Two strictly correlated electrons in a Gaussian dot with a Gaussian core

In the continuous plane, two electrons have a density ρ that is the sum of a part ∝ exp(−r²), holding 1, and a part ∝ exp(−r²/25), holding 1. Pairs at distance d repel with w = 1/d − 1/√(d² + 16). V is the least mean repulsion of any plan, a joint distribution of the two positions with density ρ.

Bounds on the repulsion are rounded outwards (lower ones down, upper ones up). Gaps come from the printed numbers.

The distance is at most r₁ + r₂, with equality on opposite sides of the centre. Its mean is therefore at most ∫rρ ≈ 1·0.8862 + 1·4.431 ≈ 5.317, and as w is falling and convex, V ≥ w(∫rρ) ≥ 0.0377. Convexity also makes it best to match small radii with large ones, since swapping partners brings two distances closer together whenever one pair has both larger radii. With N(r) the mean number within r, the optimal plan has N(r₁) = t and N(r₂) = 2 − t, for t uniform in (0, 1). The two radii meet at r = 1.55.

To bound its energy, cut t into K equal slices. Since w is convex, a pair's mean repulsion in a slice is at least w at its mean distance (Jensen), and at most the chord of w there, drawn across all distances that the positions' ranges allow (w at the least, if they are unbounded). For K = 5, with the chords from unrounded radii:
t | inner radius | outer radius | mean distance | repulsion ≥ | ≤
0 to 0.2 | 0 to 0.461 | 6.34 to ∞ | 0.3011 + 7.956 | 0.0121 | 0.0243
0.2 to 0.4 | 0.461 to 0.693 | 4.79 to 6.34 | 0.580 + 5.51 | 0.0269 | 0.0294
0.4 to 0.6 | 0.693 to 0.915 | 3.57 to 4.79 | 0.8027 + 4.168 | 0.0444 | 0.0479
0.6 to 0.8 | 0.915 to 1.17 | 2.38 to 3.57 | 1.038 + 2.984 | 0.0723 | 0.0800
0.8 to 1 | 1.17 to 1.55 | 1.55 to 2.38 | 1.342 + 1.903 | 0.1140 | 0.1242

Averaging over the slices, with the last upper bound standing for V in gap/V:
K | V ≥ | V ≤ | gap/V | time
1 | 0.0377 | 0.4132 | 686% | <0.01 s
2 | 0.0499 | 0.0987 | 89% | <0.01 s
5 | 0.05394 | 0.06116 | 13% | 0.01 s
20 | 0.05465 | 0.05517 | 0.95% | 0.03 s
100 | 0.0547049 | 0.0547340 | 0.053% | 0.1 s
500 | 0.05470799 | 0.05471016 | 0.0040% | 0.7 s

The dual certificate is the Kantorovich potential u, with u′(r) = w′(r + f), where f is the partner's radius, and u(∞) = 0. Then u(r₁) + u(r₂) − w(d) is greatest on the plan, where it equals 0.2195, so V = ∫ρu − 0.2195. Uncertified values:
r | N(r) | f | w(r + f) | u(r) | u(f)
0.098 | 0.010 | 10.74 | 0.0057 | 0.2194 | 0.0058
0.22 | 0.049 | 8.68 | 0.0099 | 0.2191 | 0.0102
0.39 | 0.147 | 6.92 | 0.0168 | 0.2184 | 0.0179
0.58 | 0.299 | 5.494 | 0.0271 | 0.2168 | 0.0299
0.75 | 0.452 | 4.453 | 0.0398 | 0.2143 | 0.0451
0.91 | 0.596 | 3.599 | 0.0559 | 0.2105 | 0.0648
1.1 | 0.749 | 2.692 | 0.0823 | 0.2035 | 0.0983
1.3 | 0.881 | 1.952 | 0.1135 | 0.1916 | 0.1414
1.7 | 1.054 | 1.424 | 0.1231 | 0.1603 | 0.1823
3 | 1.302 | 1.033 | 0.0719 | 0.0850 | 0.2064
4.8 | 1.602 | 0.690 | 0.0349 | 0.0391 | 0.2153
6.9 | 1.851 | 0.392 | 0.0169 | 0.0180 | 0.2184